H₅⁴⁺ as a regular pentagon, lowest π state: a lower bound from the local energy, built term by term

An electron moves around these fixed nuclei, with positions (x, y, z) in bohr:
  1: charge 1 at (3.4, 0, 0)
  2: charge 1 at (1.05, 3.24, 0)
  3: charge 1 at (−2.75, 2, 0)
  4: charge 1 at (−2.75, −2, 0)
  5: charge 1 at (1.05, −3.24, 0)
E is the lowest level that is odd in z. In atomic units, without the constant repulsion between the nuclei, H = −∇²/2 + V, where V is the sum over the nuclei of −(charge)/(distance from the nucleus). The lowest such state is χ = z times a positive function, as it has no nodes beyond those that its symmetry forces. Since ∇²χ = 0, ∇²(χf) = χΔf, where Δf = ∇²f + 2∇χ·∇f/χ.
A variational calculation with many Gaussians gives E ≈ −0.9490 (computed). The task is to prove a lower bound without a basis set.

Terms that are alike share a coefficient, and are written as sums:
  Σ is over all the nuclei
  Σ_K is over the pairs (1, 2), (1, 5), (2, 3), (3, 4) and (4, 5), 4.0 apart
Inside a sum, a is the electron's distance from the first nucleus and b from the second. So |∇a| = 1 and Δa = 4/a, and c = ∇a·∇b is the cosine of the angle between the directions to the two nuclei. Also r² = x² + y² + z².

The local energy of φ = χ exp(−S) is
  W = Hφ/φ = V + ΔS/2 − |∇S|²/2.
For any state ψ of this symmetry, integration by parts gives ⟨ψ|H − W|ψ⟩ = ∫|∇ψ − ψ∇φ/φ|²/2 ≥ 0, so E ≥ inf W (Barta's inequality). Here S must be finite inside the region. It may have cusps, but no kink across a surface, which would add a delta function to W. W is concave in the coefficients of S, so optimizing them is a convex problem with one constraint for each configuration, and only a few constraints are active. Adding a multiple of f to S changes W at the rate Δf/2 − ∇S·∇f. It can raise the best bound by at most its coefficient times the sum of these rates, weighted by the active constraints' Lagrange multipliers. Limits are for ε → 0⁺. Where W diverges, the constraint is that its leading coefficient is not negative, and the rates are those of that coefficient. The rates use the printed coefficients. Multipliers and optimized values are only computed. The multipliers add up to 1, apart from those where W diverges, and negligible ones are left out. “Proved” means that W ≥ the bound was verified for all configurations by interval arithmetic on boxes, with 1/r as a coordinate far away, and with each pole bounded through its coefficient. Proved bounds are rounded down, and the gaps and their percentages come from the bounds and E as printed.

Start with S = α Σ(a), a product of orbitals on all the nuclei. W's poles at the nuclei must not be negative, so α ≥ 1/2. But far away all the ∇a are parallel, so |∇S|² tends to at least 25/4, and the best bound is only −25/8. S needs each cusp only near its own nucleus.

Each new term comes from a scan of simple ones, with additive constants sized from the variational calculation. Every candidate in turn is added, with all the coefficients roughly optimized, and one is picked by how close its bound comes to the computed E, with a penalty for a long formula. The other candidates shown are sampled afterwards, favouring those that gain, but leaving out any that beat it or nearly tie. Pairs of the candidates shown are tried too, though some may be skipped. A pair is kept only if it looks clearly better than those tried that include the term picked and have no tiny coefficient. The search also tries dropping a term that it added earlier, or changing any additive constant in it. These tries are reported only when they are adopted.

Round 1. About 60 candidates are tried for a term βf, including these:
  f = z²/√(2 + r²), Δf = −9z²/((2 + r²)√(2 + r²)) + 3r²z²/((2 + r²)²√(2 + r²)) + 6/√(2 + r²).
  f = Σ_K(ln(10 + ab)), Δf = Σ_K(4a/(b(10 + ab)) + 4b/(a(10 + ab)) + 2c/(10 + ab) − a²/(10 + ab)² − b²/(10 + ab)² − 2abc/(10 + ab)²).
  f = √(20 + r²), Δf = 5/√(20 + r²) − r²/((20 + r²)√(20 + r²)).
  f = 1/(20 + r²), Δf = 8r²/(20 + r²)³ − 10/(20 + r²)².
  f = ln(Σ(exp(−0.4a))), for which, with m for the sum, ∇m = Σ((−0.4 exp(−0.4a))∇a), Δm = Σ((0.16 − 1.6/a) exp(−0.4a)) and Δf = Δm/m − |∇m|²/m².
  f = z²/(2 + r²), Δf = 6/(2 + r²) − 18z²/(2 + r²)² + 8r²z²/(2 + r²)³.
  f = Σ_K(1/(20 + ab)), Δf = Σ_K(−4a/(b(20 + ab)²) − 4b/(a(20 + ab)²) − 2c/(20 + ab)² + 2a²/(20 + ab)³ + 2b²/(20 + ab)³ + 4abc/(20 + ab)³).
With all the coefficients optimized again:
  f | best β | bound
  z²/√(2 + r²) | no gain (meaning under about 1% of what is left to gain)
  Σ_K(ln(10 + ab)) | 1.3 | −0.995
  √(20 + r²) | −2.1 | −1.031
  1/(20 + r²) | no gain
  ln(Σ(exp(−0.4a))) | −1.8 | −0.967
  z²/(2 + r²) | no gain
  Σ_K(1/(20 + ab)) | −40 | −1.014
Keep ln(Σ(exp(−0.4a))), so that S = α Σ(a) + β ln(Σ(exp(−0.4a))).
With β = −1.8 and α = 0.08, E ≥ −0.9677 is proved, which leaves a gap of 0.019 to the computed E.
At the optimum, the active constraints are:
  (1) (−0.01, 0, 2.34), 4.1 from nuclei 1, 2, 3, 4 and 5: multiplier 0.75
  (2) (−3.9, 2.8, 0), 1.4 from nucleus 3: multiplier 0.25

Round 2. About 50 candidates are tried for a term γf, including these:
  f = √(20 + r²).
  f = Σ(ln(2 + a²)), Δf = Σ(10/(2 + a²) − 4a²/(2 + a²)²).
  f = ln(Σ(1/(5 + a)²)), for which, with m for the sum, ∇m = Σ((−2/(5 + a)³)∇a), Δm = Σ(6/(5 + a)⁴ − 8/(a(5 + a)³)) and Δf = Δm/m − |∇m|²/m².
  f = Σ_K(ln(2 + ab)), Δf = Σ_K(4a/(b(2 + ab)) + 4b/(a(2 + ab)) + 2c/(2 + ab) − a²/(2 + ab)² − b²/(2 + ab)² − 2abc/(2 + ab)²).
  f = Σ_K(1/(a + b)), Δf = Σ_K(−4/(a(a + b)²) − 4/(b(a + b)²) + 4(1 + c)/(a + b)³).
One more from the sample is left out, because its weighted sum of rates is unreliable.
With all the coefficients optimized again:
  f | rates at (1), (2) | weighted sum | best γ | bound
  √(20 + r²) | 0.18, −0.41 | 0.033 | 0.56 | −0.9557
  Σ(ln(2 + a²)) | 0.063, −0.44 | −0.063 | −0.087 | −0.9619
  ln(Σ(1/(5 + a)²)) | 0.00097, 0.018 | 0.0052 | 0.62 | −0.9645
  Σ_K(ln(2 + ab)) | 0.050, −0.53 | −0.095 | −0.015 | −0.9655
  Σ_K(1/(a + b)) | 0.0089, 0.050 | 0.019 | 0.48 | −0.9587
Keep √(20 + r²), so that S = α Σ(a) + β ln(Σ(exp(−0.4a))) + γ√(20 + r²).
With γ = 0.56, β = −2.394 and α = −0.058, E ≥ −0.9561 is proved, which leaves a gap of 0.0071.
At the optimum, the active constraints are:
  (1) (0, 0, 3), 4.5 from nuclei 1, 2, 3, 4 and 5: multiplier 0.48
  (2) (−1.3, 4, 0), 2.5 from nuclei 2 and 3: multiplier 0.41
  (3) (−1, 0, 0), 2.7 from nuclei 3 and 4: multiplier 0.11

Round 3. About 45 candidates are tried for a term δf, including these:
  f = z²/(2 + r²).
  f = ln(Σ(a)), for which, with m for the sum, ∇m = Σ((1)∇a), Δm = Σ(4/a) and Δf = Δm/m − |∇m|²/m².
  f = ln(Σ(exp(−a))), for which, with m for the sum, ∇m = Σ((−exp(−a))∇a), Δm = Σ((1 − 4/a) exp(−a)) and Δf = Δm/m − |∇m|²/m².
  f = 1/(20 + r²).
  f = Σ_K((a − b)²/(a + b)²), Δf = Σ_K(8(a − b)/(a(a + b)²) − 8(a − b)/(b(a + b)²) + 4(1 − c)/(a + b)² − 8(a − b)²/(a(a + b)³) − 8(a − b)²/(b(a + b)³) + 12(1 + c)(a − b)²/(a + b)⁴).
  f = ln(Σ(1/(1 + a)⁴)), for which, with m for the sum, ∇m = Σ((−4/(1 + a)⁵)∇a), Δm = Σ(20/(1 + a)⁶ − 16/(a(1 + a)⁵)) and Δf = Δm/m − |∇m|²/m².
One more from the sample is left out, because its weighted sum of rates is unreliable.
With all the coefficients optimized again:
  f | rates at (1), (2), (3) | weighted sum | best δ | bound
  z²/(2 + r²) | −0.23, 0.15, 1 | 0.061 | no gain
  ln(Σ(a)) | −0.023, −0.033, 0.17 | −0.0059 | −0.051 | −0.9556
  ln(Σ(exp(−a))) | 0.34, −0.0061, −0.24 | 0.13 | 0.039 | −0.9527
  1/(20 + r²) | 0.00091, 0.0025, −0.011 | 0.00025 | no gain
  Σ_K((a − b)²/(a + b)²) | 0.047, 0.032, 0.13 | 0.050 | 0.029 | −0.9544
  ln(Σ(1/(1 + a)⁴)) | 0.25, 0.21, −0.13 | 0.19 | 0.015 | −0.9530
Keep ln(Σ(exp(−a))), so that S = α Σ(a) + β ln(Σ(exp(−0.4a))) + γ√(20 + r²) + δ ln(Σ(exp(−a))).
With δ = 0.04, γ = 0.6, β = −2.56 and α = −0.0698, E ≥ −0.9529 is proved, which leaves a gap of 0.0039.
At the optimum, the active constraints are:
  (1) (−1.9, 1.4, 2.6), 2.8 from nucleus 3: multiplier 0.65
  (2) (−2.1, 4.1, 0), 2.2 from nucleus 3: multiplier 0.18
  (3) (−1.7, 0, 0), 2.3 from nuclei 3 and 4: multiplier 0.17

Round 4. About 40 candidates are tried for a term ηf, including these:
  f = Σ_K(ab/(a + b)), Δf = Σ_K(4a/(b(a + b)) + 4b/(a(a + b)) + 2c/(a + b) − 2a(3 + c)/(a + b)² − 2b(3 + c)/(a + b)² + 4ab(1 + c)/(a + b)³).
  f = ln(Σ(1/(5 + a)²)).
  f = Σ_K(1/(10 + ab)), Δf = Σ_K(−4a/(b(10 + ab)²) − 4b/(a(10 + ab)²) − 2c/(10 + ab)² + 2a²/(10 + ab)³ + 2b²/(10 + ab)³ + 4abc/(10 + ab)³).
  f = z²/√(2 + r²).
  f = ln(Σ(1/(5 + a))), for which, with m for the sum, ∇m = Σ((−1/(5 + a)²)∇a), Δm = Σ(2/(5 + a)³ − 4/(a(5 + a)²)) and Δf = Δm/m − |∇m|²/m².
  f = ln(Σ(1/(5 + a)⁴)), for which, with m for the sum, ∇m = Σ((−4/(5 + a)⁵)∇a), Δm = Σ(20/(5 + a)⁶ − 16/(a(5 + a)⁵)) and Δf = Δm/m − |∇m|²/m².
With all the coefficients optimized again:
  f | rates at (1), (2), (3) | weighted sum | best η | bound
  Σ_K(ab/(a + b)) | −0.28, −0.51, 1.4 | −0.036 | −0.046 | −0.9517
  ln(Σ(1/(5 + a)²)) | 0.032, 0.030, −0.13 | 0.0041 | 0.53 | −0.9510
  Σ_K(1/(10 + ab)) | 0.0105, 0.0110, −0.0373 | 0.0025 | 0.62 | −0.9518
  z²/√(2 + r²) | −0.30, 0.62, 1.4 | 0.15 | 0.0028 | −0.9526
  ln(Σ(1/(5 + a))) | 0.0145, 0.0186, −0.0658 | 0.0016 | 1.4 | −0.9514
  ln(Σ(1/(5 + a)⁴)) | 0.075, 0.047, −0.23 | 0.018 | 0.13 | −0.9511
Keep ln(Σ(1/(5 + a)²)), so that S = α Σ(a) + β ln(Σ(exp(−0.4a))) + γ√(20 + r²) + δ ln(Σ(exp(−a))) + η ln(Σ(1/(5 + a)²)).
With η = 0.53, δ = 0.04, γ = 0.422, β = −2.584 and α = −0.01947, E ≥ −0.9511 is proved, which leaves a gap of 0.0021.
The search went further, but those steps are left out, as each gained little or was not proved.

In all, S = −0.01947 Σ(a) − 2.584 ln(Σ(exp(−0.4a))) + 0.422√(20 + r²) + 0.04 ln(Σ(exp(−a))) + 0.53 ln(Σ(1/(5 + a)²))
gives E ≥ −0.9511. The gap is 0.22% of the binding energy, −E.